Squares of differential operators for a position-dependent mass

(a) On the line, with p = −i d/dx, let H = (1/2)px²p + p² + x⁴ − x². Enclose E₀, the infimum of ⟨H⟩.
(b) As in (a), with H = 2px²p + p² + x⁴ − x².
(c) As in (a), with H = 3px²p + p² + x⁴ − x².

Bounds are rounded outwards (lower ones down, upper ones up). Gaps and percentages come from the rounded numbers as printed.

(a) H is real, so take ψ real. Products are reduced by parts: ∫fψψ′ = −½∫f′ψ².

The squares
  ‖x²ψ − (3/4)ψ‖² = ⟨x⁴ − (3/2)x² + 9/16⟩
  (1/2)‖xψ′‖² = ⟨(1/2)px²p⟩
  ‖ψ′ + (11/16)xψ‖² = ⟨p² + (121/256)x² − 11/16⟩
  (7/256)‖xψ‖² = ⟨(7/256)x²⟩
add up to ⟨H − 1/8⟩, so E₀ ≥ 1/8 = 0.125.

Mixing xψ′ into the squares does better:
  ‖x²ψ + (7/10)xψ′ − (7/80)ψ‖² = ⟨(49/100)px²p + x⁴ − (91/40)x² + 441/6400⟩
  (1/100)‖xψ′ − (1/8)ψ‖² = ⟨(1/100)px²p + 9/6400⟩
  ‖ψ′ + (9/8)xψ‖² = ⟨p² + (81/64)x² − 9/8⟩
  (3/320)‖xψ‖² = ⟨(3/320)x²⟩
These add up to ⟨H − 135/128⟩, so E₀ ≥ 135/128 > 1.054.

The state e^(−2x²/3) has ⟨px²p⟩ = 3/4, ⟨p²⟩ = 2/3, ⟨x⁴⟩ = 27/64 and ⟨x²⟩ = 3/8, so E₀ ≤ 3/8 + 2/3 + 27/64 − 3/8 = 209/192 < 1.089.

So 1.054 ≤ E₀ ≤ 1.089, a gap of 3.2% of the height above the least value of H's Weyl symbol (1.08). Numerically (uncertified) E₀ ≈ 1.0766. On the same scale the lower bounds 0.125 and 1.054 miss it by 88% and 2.1%, and the upper by 1.1%.

(b) The squares
  ‖x²ψ − (5/8)ψ‖² = ⟨x⁴ − (5/4)x² + 25/64⟩
  2‖xψ′‖² = ⟨2px²p⟩
  ‖ψ′ + (1/2)xψ‖² = ⟨p² + (1/4)x² − 1/2⟩
add up to ⟨H − 7/64⟩, so E₀ ≥ 7/64 > 0.109.

Mixing xψ′ into the squares does better:
  ‖x²ψ + (7/5)xψ′ + (9/25)ψ‖² = ⟨(49/25)px²p + x⁴ − (87/25)x² − 234/625⟩
  (1/25)‖xψ′ + (2/5)ψ‖² = ⟨(1/25)px²p − 6/625⟩
  ‖ψ′ + (39/25)xψ‖² = ⟨p² + (1521/625)x² − 39/25⟩
  (29/625)‖xψ‖² = ⟨(29/625)x²⟩
These add up to ⟨H − 243/125⟩, so E₀ ≥ 243/125 = 1.944.

The state e^(−2x²/3) has ⟨px²p⟩ = 3/4, ⟨p²⟩ = 2/3, ⟨x⁴⟩ = 27/64 and ⟨x²⟩ = 3/8, so E₀ ≤ 3/2 + 2/3 + 27/64 − 3/8 = 425/192 < 2.214.

So 1.944 ≤ E₀ ≤ 2.214, a gap of 20% of the height above the least value of H's Weyl symbol (1.37). Numerically (uncertified) E₀ ≈ 2.1220. On the same scale the lower bounds 0.109 and 1.944 miss it by 147% and 13%, and the upper by 6.7%.

(c) The squares
  ‖x²ψ − (5/8)ψ‖² = ⟨x⁴ − (5/4)x² + 25/64⟩
  3‖xψ′‖² = ⟨3px²p⟩
  ‖ψ′ + (1/2)xψ‖² = ⟨p² + (1/4)x² − 1/2⟩
add up to ⟨H − 7/64⟩, so E₀ ≥ 7/64 > 0.10.

Mixing xψ′ into the squares does better:
  ‖x²ψ + (17/10)xψ′ + (3/5)ψ‖² = ⟨(289/100)px²p + x⁴ − (39/10)x² − 33/50⟩
  (11/100)‖xψ′ + (8/11)ψ‖² = ⟨(11/100)px²p − 6/275⟩
  ‖ψ′ + (17/10)xψ‖² = ⟨p² + (289/100)x² − 17/10⟩
  (1/100)‖xψ‖² = ⟨(1/100)x²⟩
These add up to ⟨H − 131/55⟩, so E₀ ≥ 131/55 > 2.38.

The state e^(−x²/2) has ⟨px²p⟩ = 3/4, ⟨p²⟩ = 1/2, ⟨x⁴⟩ = 3/4 and ⟨x²⟩ = 1/2, so E₀ ≤ 9/4 + 1/2 + 3/4 − 1/2 = 3.

So 2.38 ≤ E₀ ≤ 3.00, a gap of 41% of the height above the least value of H's Weyl symbol (1.50). Numerically (uncertified) E₀ ≈ 2.746. On the same scale the lower bounds 0.10 and 2.38 miss it by 176% and 24%, and the upper by 17%.